Order of two Bloch levels at M in a hexagonal lattice with plane group p6mm

A particle in the infinite continuum has H = −∇² + V, with

V = −0.1 C₁ + 0.1 C₂
C₁ = cos x + cos y + cos(x − y)
C₂ = cos(2x − y) + cos(x − 2y) + cos(x + y)

The coordinates are the phases bᵢ·r of the cell's reciprocal basis, so ∇² = ∂x² + ∂x∂y + ∂y², with energies in units of ħ²b₁²/2m. Reciprocal vectors G = (h, j) have integer entries, and |G|² = h² + hj + j².

At Bloch vector k = (1/2, 0), sector A is even under (x, y) → (x, x − y), and odd under (−x, −x + y). Sector B is even under (−x, −x + y) and (x, x − y). Bound their lowest levels, E_A and E_B, and Δ = E_B − E_A.

Bounds are rounded outwards (lower ones down, upper ones up). Percentages, and bounds on Δ for this V, come from the printed numbers.

Term by term V ≥ −(0.1×3 + 0.1×3) = −0.6, and subdividing the cell proves V ≥ v = −0.201.

Sector A has symmetrized waves of kinetic energy 0.25, 1.75, 2.25, …, of which nine are needed.

function | kinetic energy t | mean square
f₁ = sin(x/2) | 0.25 | 1/2
f₂ = sin(3x/2 − y) + sin(x/2 + y) | 1.75 | 1
f₃ = sin(3x/2) | 2.25 | 1/2
f₄ = sin(3x/2 − 2y) − sin(x/2 − 2y) | 3.25 | 1
f₅ = sin(5x/2 − y) + sin(3x/2 + y) | 4.75 | 1
f₆ = sin(5x/2 − 2y) + sin(x/2 + 2y) | 5.25 | 1
f₇ = sin(5x/2) | 6.25 | 1/2
f₈ = sin(5x/2 − 3y) − sin(x/2 − 3y) | 7.75 | 1
f₉ = sin(7x/2 − 2y) + sin(3x/2 + 2y) | 9.25 | 1

C₁f₁ = −(1/2) f₁ + (1/2) f₂ + (1/2) f₃
C₂f₁ = −(1/2) f₂ + (1/2) f₄ + (1/2) f₅
Vf₁ = 0.05 f₁ − 0.1 f₂ − 0.05 f₃ + 0.05 f₄ + 0.05 f₅
C₁f₂ = f₁ + f₃ + (1/2) f₄ + (1/2) f₅ + (1/2) f₆
C₂f₂ = −f₁ + (1/2) f₂ − (1/2) f₄ + f₇ + (1/2) f₈ + (1/2) f₉
Vf₂ = −0.2 f₁ + 0.05 f₂ − 0.1 f₃ − 0.1 f₄ − 0.05 f₅ − 0.05 f₆ + 0.1 f₇ + 0.05 f₈ + 0.05 f₉

So f₁ has energy θ = 0.25 + 0.05 = 0.3, and squared couplings (after normalization) w₂ = 0.1²×2 = 0.02, w₃ = 0.05² = 0.0025, w₄ = 0.05²×2 = 0.005 and w₅ = 0.05²×2 = 0.005. Orthogonal to f₁ and f₂, H ≥ t + v ≥ 2.25 − 0.201 = 2.049. So E = 0.2825 is a lower bound if the Schur complement of H − E on f₁ and f₂ is nonnegative. Each other function lowers that by at most the product of its couplings over t + v − E, which leaves 1/2 × [[a, b], [b, c]], with
a = 0.0175 − 0.0025/1.7665 − 0.005/2.7665 − 0.005/4.2665 ≥ 0.0131
c = 3.035 − 0.01/1.7665 − 0.02/2.7665 − 0.005/4.2665 − 0.005/4.7665 − 0.01/5.7665 − 0.005/7.2665 − 0.005/8.7665 ≥ 3.01689
|b| = |−0.2 − 0.005/1.7665 + 0.01/2.7665 + 0.005/4.2665| ≤ 0.19805
As a > 0 and ac ≥ b², E_A ≥ 0.2825. From above, f₁ + u f₂ has energy (0.3 − 0.4 u + 3.6 u²)/(1 + 2 u²), and u = 0.066 gives E_A ≤ 0.2868.

Sector B starts at t = 0.25, 0.75, 1.75, …, of which eight are needed.

function | t | mean square
g₁ = cos(x/2) | 0.25 | 1/2
g₂ = cos(x/2 − y) | 0.75 | 1/2
g₃ = cos(3x/2 − y) + cos(x/2 + y) | 1.75 | 1
g₄ = cos(3x/2) | 2.25 | 1/2
g₅ = cos(3x/2 − 2y) + cos(x/2 − 2y) | 3.25 | 1
g₆ = cos(5x/2 − y) + cos(3x/2 + y) | 4.75 | 1
g₇ = cos(5x/2 − 2y) + cos(x/2 + 2y) | 5.25 | 1
g₈ = cos(3x/2 − 3y) | 6.75 | 1/2

C₁g₁ = (1/2) g₁ + g₂ + (1/2) g₃ + (1/2) g₄
C₂g₁ = (1/2) g₃ + (1/2) g₅ + (1/2) g₆
Vg₁ = −0.05 g₁ − 0.1 g₂ − 0.05 g₄ + 0.05 g₅ + 0.05 g₆
C₁g₂ = g₁ + (1/2) g₃ + (1/2) g₅
C₂g₂ = (1/2) g₂ + g₄ + (1/2) g₇ + (1/2) g₈
Vg₂ = −0.1 g₁ + 0.05 g₂ − 0.05 g₃ + 0.1 g₄ − 0.05 g₅ + 0.05 g₇ + 0.05 g₈

Here θ = 0.25 − 0.05 = 0.2, and w₂ = 0.1² = 0.01, w₄ = 0.05² = 0.0025, w₅ = 0.05²×2 = 0.005 and w₆ = 0.05²×2 = 0.005. Keeping g₁ and g₂, with E = 0.1807 below 1.75 − 0.201:
a = 0.0193 − 0.0025/1.8683 − 0.005/2.8683 − 0.005/4.3683 ≥ 0.01507
c = 0.6193 − 0.005/1.3683 − 0.01/1.8683 − 0.005/2.8683 − 0.005/4.8683 − 0.0025/6.3683 ≥ 0.60713
|b| = |−0.1 + 0.005/1.8683 + 0.005/2.8683| ≤ 0.09559
As a > 0 and ac ≥ b², E_B ≥ 0.1807. From above, g₁ + u g₂ has energy (0.2 − 0.2 u + 0.8 u²)/(1 + u²), and u = 0.16 gives E_B ≤ 0.1838.

So far −0.1061 ≤ Δ ≤ −0.0987, which already puts B lower. Now let P project on a sector's n functions of least kinetic energy, listed above or not. Ritz's upper bound ignores the rest. Schur's lower bound keeps the couplings to them, but lowers V to −0.201 among them. Aronszajn's lowers W = V + 0.201 ≥ 0 to WP(PWP)⁻¹PW, and also bounds the second level, which Temple's inequality needs.

sector | n | Ritz (upper) | Schur | Aronszajn | Temple | (upper − best lower)/splitting | time
A | 1 | 0.300 | 0.279 | 0.281 | 0.275 | 19% | 4 ms
A | 3 | 0.2852 | 0.2828 | 0.2829 | 0.2799 | 2.3% | 3 ms
A | 7 | 0.283053 | 0.283041 | 0.283041 | 0.282996 | 0.012% | 3 ms
A | 16 | 0.28304209 | 0.28304208 | 0.28304208 | 0.28304207 | 9.8×10⁻⁶% | 4 ms
B | 1 | 0.200 | 0.169 | 0.174 | 0.148 | 25% | 4 ms
B | 3 | 0.1837 | 0.1807 | 0.1808 | 0.1681 | 2.8% | 4 ms
B | 7 | 0.180976 | 0.180962 | 0.180962 | 0.180829 | 0.014% | 3 ms
B | 16 | 0.18096269 | 0.18096265 | 0.18096265 | 0.18096185 | 3.9×10⁻⁵% | 3 ms

Hence −0.10207944 ≤ Δ ≤ −0.10207939, and B is lower. Among all the levels at this k (uncertified), E_A is band 2 and E_B is band 1.

First-order perturbation theory gives Δ = −0.1. Second order gives 0.3 − 0.02/1.5 − 0.0025/2 − 0.005/3 − 0.005/4.5 ≈ 0.28264 for A, which is provably too low, by about 0.39% of |Δ|. For B it gives 0.2 − 0.01/0.5 − 0.0025/2 − 0.005/3 − 0.005/4.5 ≈ 0.17597, which is provably too low, by about 4.9% of |Δ|.

With λV in place of V, the two unrounded second-order sums predict Δ ≈ −0.1 λ − 0.006667 λ².

λ | predicted | certified Δ
−1 | 0.0933 | [0.0873, 0.0874]
0.25 | −0.0254 | [−0.0254, −0.0253]
0.5 | −0.0517 | [−0.0511, −0.0510]
1 | −0.107 | [−0.103, −0.102]
2 | −0.227 | [−0.197, −0.196]
4 | −0.507 | [−0.341, −0.340]